A ground-state bootstrap for a spin-½ chain with XIZ, XZ and ZX terms

Each site n ∈ ℤ has a spin ½, with Pauli matrices Xₙ, Yₙ, Zₙ, and

H = Σₙ [−XₙZₙ₊₂ − 0.5 XₙZₙ₊₁ − 0.75 ZₙXₙ₊₁].

Without a trial state, bound ⟨XₙZₙ₊₁⟩ and the energy per site, e, in every translation-invariant ground state.

Bounds are rounded outwards (lower ones down, upper ones up). Widths and percentages come from the printed bounds.

A ground state is stationary and no local operator A can lower its energy, so ⟨[H, A]⟩ = 0 and ⟨A†[H, A]⟩ ≥ 0. Here

[H, Xₙ] = 2i(−0.5Xₙ₋₁Yₙ − 0.75YₙXₙ₊₁ − Xₙ₋₂Yₙ),
[H, Yₙ] = 2i(0.5Xₙ₋₁Xₙ − 0.75Zₙ₋₁Zₙ + 0.75XₙXₙ₊₁ − 0.5ZₙZₙ₊₁ + Xₙ₋₂Xₙ − ZₙZₙ₊₂),
[H, Zₙ] = 2i(0.75Zₙ₋₁Yₙ + 0.5YₙZₙ₊₁ + YₙZₙ₊₂).

A semidefinite program over locally translation-invariant density matrices on four spins gives only ⟨XₙZₙ₊₁⟩ ≥ −0.708. Each line adds one equation, or the real part of one inequality, rescaled and with its strings translated to the origin. It was picked for its gain and brevity, from up to 12 violated ones tried at that step. Its value at the previous optimum and the program's new bound follow. Any last steps that gained almost nothing are left out.
- A = Y₁ + 2Y₂ + 2iZ₁Z₂: ⟨24X₁Z₂ − 14Y₁Y₂ + 31Z₁X₂ − 8Z₁Z₂ + 36X₁Z₃ − 14Z₁Z₃ − 16Z₁Z₄⟩ ≥ 16 (was −16.97), and still ⟨XₙZₙ₊₁⟩ ≥ −0.708.
- A = X₂ − Z₂ + iX₁Y₂: ⟨3X₁X₂ − 10X₁Z₂ − 9Z₁X₂ − 5Z₁Z₂ + 2X₁X₃ − 16X₁Z₃ − 4Z₁Z₃ + 8X₁Z₄⟩ ≤ −4 (was 7.35), and now ⟨XₙZₙ₊₁⟩ ≥ −0.631.
- A = 2X₁ − 2Z₁ − iX₁Y₂: ⟨30X₁X₂ + 22X₁Z₂ + 19Z₁X₂ + 22Z₁Z₂ + 24X₁X₃ + 44X₁Z₃ + 8Z₁Z₃⟩ ≥ 0 (was −9.54), and now ⟨XₙZₙ₊₁⟩ ≥ −0.553.
- A = 2Z₁ + iX₁Y₂ + iY₁X₂: ⟨20X₁Z₂ + 8Z₁X₂ + 22X₁Z₃ + 9Z₁X₃ + 4X₁Z₄⟩ ≥ 0 (was −3.54), and now ⟨XₙZₙ₊₁⟩ ≥ −0.542.

Starting afresh from ⟨XₙZₙ₊₁⟩ ≤ 0.708:
- A = Y₁ − 2Y₂ + 2iZ₁X₂: ⟨20X₁Z₂ − 23Z₁X₂ − 36X₁Z₃ + 18Z₁X₃⟩ ≤ 0 (was 14.14), and still ⟨XₙZₙ₊₁⟩ ≤ 0.708.
- A = X₁X₂ + Y₁Y₂ + Z₁Z₂: ⟨5X₁Z₂ − 7Z₁X₂ − 12X₁Z₃ + 6Z₁X₃ + 8X₁Z₄⟩ ≤ 0 (was 4.17), and now ⟨XₙZₙ₊₁⟩ ≤ 0.670.
- A = Y₁ − Y₂ + 2iZ₁X₂: ⟨15X₁Z₂ − 16Z₁X₂ − 24X₁Z₃ + 12Z₁X₃⟩ ≤ 0 (was 1.06), and now ⟨XₙZₙ₊₁⟩ ≤ 0.666.

Starting afresh from e ≤ 1.335:
- A = Z₂ − iY₁Z₂ − 2iZ₁Y₂: ⟨X₁X₂ − 32X₁Z₂ − 42Z₁X₂ + 5Z₁Z₂ − 4X₁X₃ − 72X₁Z₃ − 12Z₁X₃ + 12Z₁Z₃ − 16X₁Z₄ + 16Z₁Z₄⟩ ≤ −12 (was 114.56), and now e ≤ 0.249.
- A = 2Y₂ + 2iX₁Z₂ + iY₁Y₂: ⟨X₁X₂ + 18X₁Z₂ + 15Z₁X₂ + Z₁Z₂ + 32X₁Z₃ + 8Z₁Z₃ + 8X₁X₄ − 16X₁Z₄ + 8Z₁Z₄⟩ ≥ 0 (was −26.20), and now e ≤ 0.096.
- A = 2Y₁ + Y₂ − iX₁X₂: ⟨4X₁X₂ − 18X₁Z₂ + 7Y₁Y₂ − 22Z₁X₂ + 7X₁X₃ − 24X₁Z₃ + 8X₁X₄⟩ ≤ −8 (was 7.91), and now e ≤ 0.009.

The state may be averaged over complex conjugation and over the Pauli strings that commute with H, which settles many equations. With the remaining ones that fit the window (for single strings A within it), and the inequalities of all A on k adjacent spins, the bounds are as follows. Widths are those of e, relative to the estimate |e| ≈ 1.20514 from the trial state below.

spins | k | equations | ⟨XₙZₙ₊₁⟩ | e | width / |e| | time
3 | 1 | 1 | −0.613 to 0.708 | −1.335 to 0.001 | 111% | 0.05 s
4 | 2 | 2 | −0.492 to 0.625 | −1.335 to −0.245 | 90% | 0.06 s
5 | 3 | 16 | −0.283 to 0.557 | −1.217 to −0.566 | 54% | 0.5 s
6 | 3 | 57 | −0.251 to 0.554 | −1.216 to −0.573 | 53% | 7 s

A matrix-product state of bond dimension 32 has ⟨XₙZₙ₊₁⟩ = 0.5348 and proves e ≤ −1.20514. On six spins:

conditions | ⟨XₙZₙ₊₁⟩
equations only | −0.667 to 0.667
equations, k = 1 | −0.532 to 0.667
equations, k = 2 | −0.379 to 0.561
equations, k = 3 | −0.251 to 0.554
e ≤ −1.20514 only | 0.494 to 0.583
equations, k = 3, e ≤ −1.20514 | 0.519 to 0.554

The interval from commutators, of width 0.805, is 9.0 times wider than the one from the trial energy, of width 0.089. On six spins positivity alone gives e ≥ −1.216, and commutators add nothing to these digits. Without a trial state, the best bounds are −0.251 ≤ ⟨XₙZₙ₊₁⟩ ≤ 0.554 and −1.216 ≤ e ≤ −0.573. They come from the first table's row for six spins. The programs' certificates are not printed.